Certified correlations of a spin-½ Heisenberg strip with four sites, one square and one pendant spin per cell

Each cell n ∈ ℤ has spins aₙ, bₙ, cₙ and dₙ of length ½ (ħ = 1), and

H = Σₙ [aₙ·bₙ + 0.5 (aₙ·cₙ + dₙ·aₙ₊₁ + aₙ·aₙ₊₁) + cₙ·dₙ].

Bound the mean of O = aₙ·aₙ₊₁, averaged over n, in every ground state, and then other correlations.

Bounds, including those on probabilities, are rounded outwards (lower ones down, upper ones up). Widths and probabilities come from the printed bounds.

The spectrum of O runs from −0.75 to 0.25. A matrix-product state of bond dimension χ = 48 has energy at most U = −1.5877 per cell. A ground state of H is a trial state for H + tΣₙO, so if that operator's energy is at least L(t), then t⟨O⟩ ≥ L(t) − U.

For t = 1, that operator is the sum of the translates of

K = a₁·b₁ + 0.5 a₁·c₁ + 0.5 d₁·a₂ + 1.5 a₁·a₂ + c₁·d₁.

The sectors of K begin at −2.1292 for total spin ½, −1.079 for 3/2 and 1.125 for 5/2. So ⟨O⟩ ≥ (−2.130 + 1.5877)/1 ≥ −0.543.

For t = −0.5, take

K = a₂·b₂ + 0.5 a₂·c₂ + 0.25 d₁·a₂ + 0.25 d₂·a₃ + c₂·d₂.

The sectors of K begin at −1.546 for total spin 0, −1.5561 for 1, −0.632 for 2 and 0.75 for 3. So ⟨O⟩ ≤ (−1.557 + 1.5877)/(−0.5) ≤ −0.061.

Averaged over translations, any state's density matrix on the consecutive sites b₁, c₁, d₁, a₂, b₂, c₂, d₂, a₃, b₃, c₃, d₃ (written b₁…d₃) has equal marginals on its first and last seven spins. Minimizing the energy over all such matrices, at round values of t picked with hindsight from the optimization below, gives:

t | L(t) | ⟨O⟩
−0.5 | −1.553 | ≤ −0.069
−0.2 | −1.5693 | ≤ −0.092
−0.1 | −1.5798 | ≤ −0.079
0.1 | −1.6099 | ≥ −0.222
0.2 | −1.6311 | ≥ −0.217
0.5 | −1.735 | ≥ −0.295

With t optimized for each side, and shown rounded, the interval closes as follows. Each row rests on separate certificates, which are not printed. Widths are fractions of the operator's spectral range.

best cluster tried of each length, by L(0) | L(0) | best t (lower, upper) | ⟨O⟩ | width | time
a₁…a₂ | −1.669 | 0.69, −0.634 | −0.532 to −0.006 | 53% | 0.3 s
d₁…a₃ | −1.640 | 0.53, −0.489 | −0.496 to −0.063 | 43% | 0.08 s
a₁…c₂ | −1.629 | 0.44, −0.42 | −0.462 to −0.069 | 39% | 0.1 s
a₁…d₂ | −1.629 | 0.44, −0.42 | −0.462 to −0.069 | 39% | 0.2 s
b₁…b₃ | −1.5958 | 0.175, −0.23 | −0.246 to −0.086 | 16% | 0.4 s
b₁…c₃ | −1.5943 | 0.167, −0.21 | −0.228 to −0.089 | 14% | 1 s
b₁…d₃ | −1.5932 | 0.1564, −0.197 | −0.214 to −0.092 | 12% | 4 s

Without any U, b₁…d₃ allows −0.75 to 0.25; with U = −0.87499 (χ = 1), −0.75 to 0.25; with U = −1.52 (χ = 2), −0.429 to 0.044; with U = −1.568 (χ = 4), −0.301 to −0.030.

The same method bounds other means. The last two columns, from the density matrix that gives L(0) and from the trial state, are uncertified.

operator | spectral range | proved on b₁…d₃ | width | at L(0) | trial state
aₙ·bₙ | 1 | −0.706 to −0.625 | 8.1% | −0.672 | −0.682
aₙ·cₙ | 1 | −0.186 to −0.082 | 10% | −0.133 | −0.129
aₙ·aₙ₊₁ | 1 | −0.214 to −0.092 | 12% | −0.149 | −0.123
cₙ·dₙ | 1 | −0.732 to −0.688 | 4.4% | −0.714 | −0.715
bₙ·cₙ | 1 | 0.071 to 0.149 | 7.8% | 0.112 | 0.109
dₙ·cₙ₊₁ | 1 | −0.015 to 0.080 | 9.5% | 0.033 | 0.028
bₙ·bₙ₊₁ | 1 | −0.219 to −0.093 | 13% | −0.155 | −0.129
cₙ·cₙ₊₁ | 1 | −0.085 to 0.015 | 10% | −0.033 | −0.028
bₙ·cₙ₊₁ | 1 | −0.109 to 0.003 | 11% | −0.052 | −0.029

These averages over n have consequences. The spins aₙ and bₙ are entangled for at least some n, as −0.625 < −0.25, the limit for separable states, and form a singlet with mean probability 87.5 to 95.6%. The spins cₙ and dₙ are entangled for at least some n, as −0.688 < −0.25, and form a singlet with mean probability 93.8 to 98.2%. The signs of ⟨dₙ·cₙ₊₁⟩, ⟨cₙ·cₙ₊₁⟩ and ⟨bₙ·cₙ₊₁⟩ stay open.